Frustrating spins 1/2 on a 10-site fragment of the face-centred cubic lattice

All 10 sites have spin s = 1/2. H = Σ J Sᵢ·Sⱼ over 17 bonds:
J = 1 on 1–4, 2–3, 3–4, 4–5, 4–6, 5–7, 6–7, 7–8, 7–10, 8–9
J = x on 1–3, 3–5, 3–6, 5–6, 5–8, 6–8, 8–10
As x rises from 0, bound the first point x* at which the ground state's total spin changes.

Bounds are rounded outwards (lower ones down, upper ones up), and the intercepts and slopes of the states' lines are rounded up.

Write H = A + xB. For x ≤ 0, Lieb–Mattis applies to the sublattices {1,3,5,6,8,10} and {2,4,7,9}, of spins 6×1/2 = 3 and 4×1/2 = 2, so S = 1. Let E be the lowest energy with S = 1, and F that of the other 5 sectors. Certified diagonalization (<0.1 s) gives, at x = 0:
S | multiplets | energy ≥ | slope ⟨B⟩ ≤
0 | 42 | −3.824 | 0.841
1 | 90 | −4.146 | 0.993
2 | 75 | −3.394 | 1.397
3 | 35 | −2.558 | 1.667
4 | 9 | −0.309 | 1.702
The one sector left out has energy ≥ 2.499.

Split B into solvable pieces, with S(…) summing spins:
  0.5 S₃·S(1,5) ≥ −0.5×(1/2)×(1 + 1) = −0.5; likewise S₃·S(1,6), S₈·S(5,10) and S₈·S(6,10)
  0.25 S(3,5,6)² ≥ 0.25×(1/2)×(3/2) = 0.1875; likewise S(5,6,8)²
Pairs in several pieces get their full J: 2×0.5 = 1 on 1–3, 3–5, 5–6 (and pairs equivalent by symmetry). Subtract the squares' s(s+1) terms, 1.5×0.75 = 1.125. So B ≥ −4×0.5 + 2×0.1875 − 1.125 = −2.75. By Weyl, F ≥ −3.824 − 2.75x while E's state at x = 0 gives E ≤ −4.145 + 0.993x, so x* ≥ 0.321/3.743 ≥ 0.0857.

E and F are concave, so they lie above their chords and below their states' lines ⟨A⟩ + x⟨B⟩. The spin holds while one of E's lines is under F's chords, and has changed once one of F's lines is under E's chords.
x = 2: E ≥ −6.468 with line −2.335 − 2.066x, and F ≥ −6.31 (S = 0) with line −2.053 − 2.127x.
  −4.145 + 0.993x minus F's chord is −0.321 at 0 and 4.151 at 2, so x* ≥ 2×0.321/4.472 ≥ 0.14.
x = 1: E ≥ −4.551 with line −2.934 − 1.615x, and F ≥ −4.26 (S = 0) with line −2.396 − 1.863x.
  −4.145 + 0.993x minus F's chord is −0.321 at 0 and 1.108 at 1, so x* ≥ 1×0.321/1.429 ≥ 0.22.
x = 0.5: E ≥ −3.975 with line −3.732 − 0.483x, and F ≥ −3.622 (S = 0) with line −3.48 − 0.281x.
  [0, 0.5] is safe: at worst, where two of E's lines meet at 0.413/1.476, −3.867 < −3.711.
  [0.5, 1] is safe: at worst, where two of E's lines meet at 0.798/1.132, −4.072 < −3.884.
  [1, 2] is safe: at worst, where two of E's lines meet at 0.599/0.451, −5.078 < −4.933.

So S = 1 for every x up to 2, and x* is larger, if it exists. Classical spins start to cant near 0.250. Further diagonalization finds a ground state with S = 1 at x = 3, 5 and 10.